Temple's inequality for a quadratic potential with a 1/r³ core on the half-line

(a) A particle on the half-line x > 0, with ψ(0) = 0, has H = −d²/dx² + V with V = x²/10 + 1/(2x³) (ħ²/2m = 1). E₀ is its lowest energy. Enclose E₀ from the mean and variance of H in simple states, with a proved bound on the next level.
(b) As in (a), with V = x²/10 + 2/x³.

Bounds are rounded outwards (lower ones down, upper ones up), ρ is rounded down, and energy variances are rounded up. Gaps and percentages come from the rounded numbers as printed.

(a) Writing ψ = xf(x) makes f a radial function in 3 dimensions, with ∇²f = f″ + 2f′/x and weight x².

Let E₁ be the next level. The isotonic potential V₀ = 25x²/256 + 105/(256x²) has levels eₙ = (5/16)(4n + 29/8). Since
  x³(V − V₀ + 1/12) = 3x⁵/1280 + x³/12 − 105x/256 + 1/2 = (x − 4/3)²(3x³/1280 + x²/160 + 23x/240 + 11/45) + 493x/6912 + 53/810 ≥ 0
min–max gives E₁ ≥ 305/128 − 1/12 = 883/384.

If E₁ ≥ ρ, then (H − E₀)(H − ρ) ≥ 0, so a state of mean energy η < ρ and variance σ² gives Temple's bounds η − σ²/(ρ − η) ≤ E₀ ≤ η. Take ρ = 57/25.

For f = φ = x² e^(−3x/2), (H + 9/4)f = (x²/10 + 9/x − 6/x² + 1/(2x³))φ. Averaging over the normalized φ², ⟨xⁿ⁺¹⟩/⟨xⁿ⟩ = (n + 7)/3, so ⟨1/x⁶⟩ = 81/80, ⟨1/x⁵⟩ = 27/80, ⟨1/x⁴⟩ = 9/40, ⟨1/x³⟩ = 9/40, ⟨1/x²⟩ = 3/10, ⟨1/x⟩ = 1/2, ⟨x⟩ = 7/3, ⟨x²⟩ = 56/9 and ⟨x⁴⟩ = 560/9. Then
  (f, (H + 9/4)f) = ⟨x²/10 + 9/x − 6/x² + 1/(2x³)⟩ = 28/45 + 9/2 − 9/5 + 9/80 = 2473/720
  ‖(H + 9/4)f‖² = ⟨x⁴/100 + 9x/5 − 6/5 + 1/(10x) + 81/x² − 108/x³ + 45/x⁴ − 6/x⁵ + 1/(4x⁶)⟩ = 28/45 + 21/5 − 6/5 + 1/20 + 243/10 − 243/10 + 81/8 − 81/40 + 81/320 = 34633/2880
so η = −9/4 + 2473/720 = 853/720 and σ² = 34633/2880 − (2473/720)² < 0.229. Thus E₀ ≥ 853/720 − 0.229/(57/25 − 853/720) > 0.975.

So 0.975 ≤ E₀ ≤ 1.185, a gap of 26% of the zero-point energy (0.794). Numerically (uncertified) E₀ ≈ 1.1667. On the same scale the lower bound misses it by 24%, and the upper by 2.3%. Weinstein's η − σ, which is first order in σ, gives only E₀ ≥ 0.706 for this state.

(b) The isotonic potential V₀ = 25x²/256 + 21/(16x²) has levels eₙ = (5/16)(4n + 9/2). Since
  x³(V − V₀ + 3/32) = 3x⁵/1280 + 3x³/32 − 21x/16 + 2 = (x − 2)²(3x³/1280 + 3x²/320 + 39x/320 + 9/20) + 1/5 ≥ 0
min–max gives E₁ ≥ 85/32 − 3/32 = 41/16.

Take ρ = 41/16.

For f = φ = x^(5/2) e^(−3x/2), (H + 9/4)f = (x²/10 + 21/(2x) − 35/(4x²) + 2/x³)φ. Averaging over the normalized φ², ⟨xⁿ⁺¹⟩/⟨xⁿ⟩ = (n + 8)/3, so ⟨1/x⁶⟩ = 81/560, ⟨1/x⁵⟩ = 27/280, ⟨1/x⁴⟩ = 27/280, ⟨1/x³⟩ = 9/70, ⟨1/x²⟩ = 3/14, ⟨1/x⟩ = 3/7, ⟨x⟩ = 8/3, ⟨x²⟩ = 8 and ⟨x⁴⟩ = 880/9. Then
  (f, (H + 9/4)f) = ⟨x²/10 + 21/(2x) − 35/(4x²) + 2/x³⟩ = 4/5 + 9/2 − 15/8 + 9/35 = 1031/280
  ‖(H + 9/4)f‖² = ⟨x⁴/100 + 21x/10 − 7/4 + 2/(5x) + 441/(4x²) − 735/(4x³) + 1897/(16x⁴) − 35/x⁵ + 4/x⁶⟩ = 44/45 + 28/5 − 7/4 + 6/35 + 189/8 − 189/8 + 7317/640 − 27/8 + 81/140 = 78541/5760
so η = −9/4 + 1031/280 = 401/280 and σ² = 78541/5760 − (1031/280)² < 0.0775. Thus E₀ ≥ 401/280 − 0.0775/(41/16 − 401/280) > 1.363.

So 1.363 ≤ E₀ ≤ 1.433, a gap of 9.2% of the zero-point energy (0.765). Numerically (uncertified) E₀ ≈ 1.4143. On the same scale the lower bound misses it by 6.7%, and the upper by 2.4%. Weinstein's η − σ, which is first order in σ, gives only E₀ ≥ 1.153 for this state.